Matching powers in a factorization for a well with exponential walls

(a) A particle on the line has H = −d²/dx² + V with V = e^(−2x) + e^(−x) − 9e^x + 9e^(2x) (ħ²/2m = 1). E₀ is its lowest energy. Choose the factorization so as to cancel as much of V as possible. Does it give E₀ exactly?
(b) As in (a), with V = (9/4)e^(−2x) + (3/2)e^(−x) − 9e^x + 9e^(2x).
(c) As in (a), with V = 9e^(−2x) + 3e^(−x) − 9e^x + 9e^(2x).

Bounds are rounded outwards (lower ones down, upper ones up). Percentages come from the rounded numbers as printed.

(a) Put y = e^(−x) > 0, so that y′ = −y and V = y² + y − 9/y + 9/y².

For real W(x), integrating ‖ψ′ + Wψ‖² by parts gives H = A†A + U, with A = d/dx + W and U = V + W′ − W². As A†A ≥ 0, E₀ ≥ inf U, and a number lies under U if the difference can be written with no negative term. Take W = ay + b + k/y, and cancel the coefficients in U of
  y²: 1 − a² = 0, take a = −1
  y: −2ab − a + 1 = 2b + 2 = 0, so b = −1
  1/y²: 9 − k² = 0, take k = 3

With W = −y − 1 + 3/y,
  W′ = y + 3/y and W² = y² + 2y − 5 − 6/y + 9/y²
  U = 5
is constant. A annihilates χ = exp(−∫W), and W runs from −∞ to ∞, so χ decays at both ends. So E₀ = 5 exactly.

For comparison: take ψ = φ = y⁴ e^(−3y), so that ψ′/φ = 3y − 4. Averaging over the normalized φ², ⟨yⁿ⁺¹⟩/⟨yⁿ⟩ = (n + 8)/6, so ⟨1/y²⟩ = 6/7, ⟨1/y⟩ = 6/7, ⟨y⟩ = 4/3 and ⟨y²⟩ = 2. Then
  kinetic = ⟨9y² − 24y + 16⟩ = 18 − 32 + 16 = 2
  potential = ⟨y² + y − 9/y + 9/y²⟩ = 2 + 4/3 − 54/7 + 54/7 = 10/3
and E₀ ≤ 2 + 10/3 = 16/3 < 5.334. That is too high by 9.2% of the zero-point energy (3.63).

(b) Put y = e^(−x) > 0, so that y′ = −y and V = 9y²/4 + 3y/2 − 9/y + 9/y².

Take W = ay + b + k/y, and cancel the coefficients in U of
  y²: 9/4 − a² = 0, take a = −3/2
  y: −2ab − a + 3/2 = 3b + 3 = 0, so b = −1
  1/y²: 9 − k² = 0, take k = 3

With W = −3y/2 − 1 + 3/y,
  W′ = 3y/2 + 3/y and W² = 9y²/4 + 3y − 8 − 6/y + 9/y²
  U = 8
is constant. A annihilates χ = exp(−∫W), and W runs from −∞ to ∞, so χ decays at both ends. So E₀ = 8 exactly.

For comparison: take ψ = φ = y⁵ e^(−4y), so that ψ′/φ = 4y − 5. Averaging over the normalized φ², ⟨yⁿ⁺¹⟩/⟨yⁿ⟩ = (n + 10)/8, so ⟨1/y²⟩ = 8/9, ⟨1/y⟩ = 8/9, ⟨y⟩ = 5/4 and ⟨y²⟩ = 55/32. Then
  kinetic = ⟨16y² − 40y + 25⟩ = 55/2 − 50 + 25 = 5/2
  potential = ⟨9y²/4 + 3y/2 − 9/y + 9/y²⟩ = 495/128 + 15/8 − 8 + 8 = 735/128
and E₀ ≤ 5/2 + 735/128 = 1055/128 < 8.2422. That is too high by 5.5% of the zero-point energy (4.37).

(c) Put y = e^(−x) > 0, so that y′ = −y and V = 9y² + 3y − 9/y + 9/y².

Take W = ay + b + k/y, and cancel the coefficients in U of
  y²: 9 − a² = 0, take a = −3
  y: −2ab − a + 3 = 6b + 6 = 0, so b = −1
  1/y²: 9 − k² = 0, take k = 3

With W = −3y − 1 + 3/y,
  W′ = 3y + 3/y and W² = 9y² + 6y − 17 − 6/y + 9/y²
  U = 17
is constant. A annihilates χ = exp(−∫W), and W runs from −∞ to ∞, so χ decays at both ends. So E₀ = 17 exactly.

For comparison: take ψ = φ = y^(13/2) e^(−15y/2), so that ψ′/φ = 15y/2 − 13/2. Averaging over the normalized φ², ⟨yⁿ⁺¹⟩/⟨yⁿ⟩ = (n + 13)/15, so ⟨1/y²⟩ = 75/44, ⟨1/y⟩ = 5/4, ⟨y⟩ = 13/15 and ⟨y²⟩ = 182/225. Then
  kinetic = ⟨225y²/4 − 195y/2 + 169/4⟩ = 91/2 − 169/2 + 169/4 = 13/4
  potential = ⟨9y² + 3y − 9/y + 9/y²⟩ = 182/25 + 13/5 − 45/4 + 675/44 = 3842/275
and E₀ ≤ 13/4 + 3842/275 = 18943/1100 < 17.221. That is too high by 3.6% of the zero-point energy (6.09).